Bound states of a waveguide link with two leads

← A · · · ·
· B C D E ·
F G H I J K
↓ · · · · ·

A to K are unit squares. Each arrow continues its row or column to infinity. With hard walls, bound the eigenvalues λₙ of −∇² below the continuum.

Bounds are rounded outwards (lower ones down, upper ones up). Gaps and binding energies come from the printed numbers.

The leads are 1 wide, so the continuum's edge is π² = 9.869604. Hersch's method gives each shared border its own number p, and adds p∫ψ² over that border to the energy on one side and −p∫ψ² on the other, which changes nothing in total. Each piece then separates into intervals with these Robin coefficients at their ends (∞ at walls), and λ₁ is at least the lowest piece's level. The table gives each interval's two coefficients and its ground state, with rounded constants and coordinates measured within the piece, and adds up the exact levels, each rounded down.

piece | x ends: ground state | y ends: ground state | level ≥
A | (2.64, ∞): sin(2.40(1−x)) | (−1.81, ∞): sinh(1.69(1−y)) | 5.77 − 2.86 = 2.91
B | (∞, −0.2): sin(1.43x) | (−0.16, 1.81): sin(0.927(1−y) + 0.47) | 2.05 + 0.85 = 2.90
C | (0.2, 0.09): cos(0.530x − 0.36) | (0.08, ∞): sin(1.62(1−y)) | 0.28 + 2.62 = 2.90
D | (−0.09, 0.69): cos(0.668x + 0.13) | (0, ∞): cos(πy/2) | 0.44 + 2.46 = 2.90
E | (−0.69, ∞): sin(0.935(1−x)) | (−0.21, ∞): sin(1.42(1−y)) | 0.87 + 2.02 = 2.89
F | (∞, −1.81): sinh(1.69x) | (2.64, ∞): sin(2.40(1−y)) | −2.86 + 5.77 = 2.91
G | (1.81, −0.58): sin(0.357x + 0.19) | (∞, 0.16): sin(1.67y) | 0.12 + 2.77 = 2.89
H | (0.58, 0.1): cos(0.773x − 0.64) | (∞, −0.08): sin(1.52y) | 0.59 + 2.30 = 2.89
I | (−0.1, 0.71): cos(0.668x + 0.15) | (∞, 0): sin(πy/2) | 0.44 + 2.46 = 2.90
J | (−0.71, 2.66): sin(0.193(1−x) + 0.072) | (∞, 0.21): sin(1.69y) | 0.03 + 2.87 = 2.90
K | (−2.66, ∞): sinh(2.63(1−x)) | (∞, ∞): sin(πy) | −6.94 + 9.86 = 2.92

The leads at A and F, with p = −2.64, have π² − 2.64² ≥ 2.90. So λ₁ ≥ 2.89.

Cutting off a lead 1.5 widths down with a Robin wall of coefficient κ leaves a tail that costs at least its threshold minus κ². So λₙ is at least the smaller of that and the cut region's n-th level, which finite elements bound by Lehmann–Goerisch. The same functions, with tails that decay at the rate κ, give upper bounds. Binding is the edge minus the upper bound.

n | κ | lower | upper | binding/edge | gap/binding
1 | 2.622 | 2.98972 | 2.98973 | 69.7% | 0.00015%
2 | 2.3 | 4.57479 | 4.57482 | 53.6% | 0.00057%
3 | 1.65 | 7.14512 | 7.14520 | 27.6% | 0.0029%
4 | 1.048 | 8.76937 | 8.76992 | 11.1% | 0.050%
5 | 0.6096 | 9.49752 | 9.49785 | 3.77% | 0.089%

Neumann cuts at the arrows' tails leave level 6 at or above 10.42, so exactly five levels lie below the edge. The maps give the trial probabilities in percent (uncertified), with the sign of ψ, or ± where both signs matter.

n = 1, with under 1% in the leads:
 · <1  ·  ·  ·  ·
 ·  6 21 19  4  ·
<1  6 20 19  5 <1

n = 2, with under 1% in the leads:
  ·  +1   ·   ·   ·   ·
  · +15 +10 −12 −12   ·
 +1 +14  +9 −12 −14  <1

n = 3, with 1% in the leads:
  ·  +2   ·   ·   ·   ·
  · +13  ±9  ±8 +11   ·
 +4 +14  −9  ±8 +19  +2

n = 4, with 17% in the leads:
  · +25   ·   ·   ·   ·
  · +17  +5  <1  <1   ·
−17 −15  −3  −1  <1  <1

n = 5, with 32% in the leads:
  · +12   ·   ·   ·   ·
  ·  ±3  ±2  +7  −1   ·
+20  ±5  −5  +2  −9  −2